Temple and Schur bounds for Fe₃ as a triangle

All 3 sites are Fe³⁺ (s = 5/2). H = Σ J Sᵢ·Sⱼ over 3 bonds (model values, cm⁻¹):
J = 30 on 2–3
J = 26 on 1–2
J = 25 on 1–3
Bound E(S), the lowest energy of total spin S, and find the ground state's spin.

Bounds are rounded outwards (lower ones down, upper ones up), and the terms of Schur's sum are rounded up. Errors and differences come from the printed numbers.

With S(…) summing spins, H is H₀ = 30 S₂·S₃ + 25 S₁·S(2,3) plus V = S₁·S₂. If S(2,3) has spin a, H₀ has Kambe's levels ε = 2.5 a(a+1) + 12.5 S(S+1) − 371.875. Also S₁·S₂ ≥ −(5/2)×(5/2 + 1) = −8.75.

By Weyl, a sector's nth level is at least its nth ε − 8.75; ρ is this bound for n = 2. Its first Kambe state has ⟨H⟩ = η ≥ E, where each bond of V adds J × projection factors × the dot product of the groups it joins. V's squared elements w to other states follow from 6j symbols, and only nonzero ones are listed. Temple gives E ≥ η − Σw/(ρ − η) if η < ρ. The Schur complement gives E ≥ L if L < ρ and Σ w/(ε − 8.75 − L) ≤ η − L.

S = 3/2, 4 multiplets: a = 1 at ε = −320, 2 at −310, 3 at −295, 4 at −275.
  η = −320 + 1×(1/2)×(−7/2) = −321.75, and ρ = −318.75.
  To a = 2 at −310: w = 42/5 = 8.4
  Temple: E ≥ −321.75 − 8.4/3 ≥ −324.550.
  Schur: L = −323.514 works, as 8.4/4.764 ≤ 1.7633 ≤ 1.764.

S = 1/2, 2 multiplets: a = 2 at ε = −347.5, 3 at −332.5.
  η = −347.5 + 1×(1/2)×(−7) = −351, and ρ = −341.25.
  To a = 3 at −332.5: w = 27/16 = 1.6875
  Temple: E ≥ −351 − 1.6875/9.75 ≥ −351.174.
  Schur: L = −351.171 works, as 1.6875/9.921 ≤ 0.1701 ≤ 0.171.

Diagonalization certifies −322.62415 ≤ E(3/2) ≤ −322.62414. Errors from that upper end, relative to η − E ≈ −321.75 + 322.62414 = 0.87414, with Schur and Ritz keeping the lowest Kambe states exactly:
  Weyl: ≥ −328.75 (701%)
  Temple: ≥ −324.550 (220%)
  1 state: ≥ −323.514 (102%), ≤ −321.75 (100%)
  2 states: ≥ −322.6294 (0.60%), ≤ −322.602 (2.5%)
  3 states: ≥ −322.62415 (<0.01%), ≤ −322.62408 (<0.01%)

For other spins Weyl gives E(5/2) ≥ −271.25 from a = 0, E(7/2) ≥ −178.75 from a = 1, E(9/2) ≥ −56.25 from a = 2, and no less for the rest. So S = 1/2 is lowest, by between −322.62415 + 351 = 28.37585 and −322.62414 + 351.171 = 28.54686 cm⁻¹.